Two bosons in a triple well, in one dimension

Two bosons (ħ = m = 1) move in the continuum on the whole line, in the potential v(x) = −2.5 exp(−(x + 3)²) − 3 exp(−x²) − 2 exp(−(x − 3)²). They have the Rydberg-dressed repulsion w(r) = 0.5/[1 + r⁶]. E is the lowest level, and E′ the second level.

Bounds, including those on v and orbital energies, are rounded outwards (lower ones down, upper ones up). Gaps come from the printed numbers.

Cutting the line at ±8 with Neumann conditions can only lower E, and v ≥ −0.001 outside. With one or two particles out there, their repulsion dropped and the rest bounded as below, the energy is at least −1.986 − 0.001 = −1.987 or −2 × 0.001 = −0.002. So a lower bound for |x| < 8 holds on the whole line, up to −1.987.

Inside the cuts, orbitals 1 to 5 have energies of at least −1.986, −1.578, −1.203, −0.477, −0.122. Dropping w gives E ≥ −2 × 1.986 = −3.972.

A preliminary trial state gives E ≤ −3.64. Bazley's inequality w ≥ P[P(w + c)⁻¹P]⁻¹P − c holds for any projection P and shift c > 0. If P keeps the orbital products with energy under the cutoff −3.64 + c, all others stay at or above −3.64, and a finite matrix gives the bound. For the orbitals (1,1) alone, ⟨w⟩ ≈ 0.378 would become 1/1.633 − 0.3 ≈ 0.312 at c = 0.3. The cutoff −3.34 keeps (1,1) and (1,2), where 1/(w + 0.3) ≈ [[1.633, −0.273], [−0.273, 3.165]]. From unrounded entries and orbital energies, H becomes [[−3.649, 0.054], [0.054, −3.542]], which gives −3.672. The best trial state's main configurations in the first eight orbitals have these uncertified weights.
orbitals | energy | in that matrix's lowest state | in the best trial state
(1,1) | −2 × 1.986 = −3.972 | 0.8529 | 0.7329
(1,2) | −1.986 − 1.578 = −3.564 | 0.1471 | 0.2583
(1,3) | −1.986 − 1.203 = −3.189 | left out | 0.0048
(2,2) | −2 × 1.578 = −3.156 | left out | 0.0021
(1,5) | −1.986 − 0.122 = −2.108 | left out | 0.0005
(4,4) | −2 × 0.477 = −0.954 | left out | 0.0004
all others | – | under 0.0005 | 0.0010

Rayleigh–Ritz with walls at ±8 gives upper bounds, and gaps are relative to w's effect, 0.331.
c | cutoff | Neumann states | lower | upper | gap | time
0.3 | −3.34 | 2 | −3.672 | −3.631 | 12% | 50 ms
1.5 | −2.14 | 7 | −3.6445 | −3.6360 | 2.6% | 50 ms
3 | −0.64 | 27 | −3.6413 | −3.6392 | 0.63% | 50 ms
5 | 1.36 | 71 | −3.64078 | −3.64036 | 0.13% | 60 ms
10 | 6.36 | 180 | −3.640661 | −3.640582 | 0.024% | 90 ms
30 | 26.36 | 603 | −3.6406225 | −3.6406173 | 0.0016% | 0.56 s
At the fixed cutoff 6.36, c = 0.5 gives −3.641565, c = 5 gives −3.640733, c = 10 gives −3.640661 and c = 11 gives only the omitted states' 6.36 − 11 = −4.64. Altogether −3.6406225 ≤ E ≤ −3.6406173.

The same method encloses the other states.
state | bound without w (inside the cuts) | main orbitals and weight | lower | upper | minus E
second level | −3.564 | (1,2), 73% | −3.5004873 | −3.5004828 | [0.1401300, 0.1401397]
third level | −3.189 | (1,3), 99% | −3.164235 | −3.164215 | [0.4763823, 0.4764075]

Other repulsions give:
w | E | E′ − E
0.05/[1 + r⁶] | [−3.93256, −3.93254] | [0.37305, 0.37309]
0.125/[1 + r⁶] | [−3.87705, −3.87704] | [0.32262, 0.32264]
0.25/[1 + r⁶] | [−3.78791, −3.78790] | [0.24349, 0.24351]
0.75/[1 + r⁶] | [−3.58141, −3.58140] | [0.19901, 0.19904]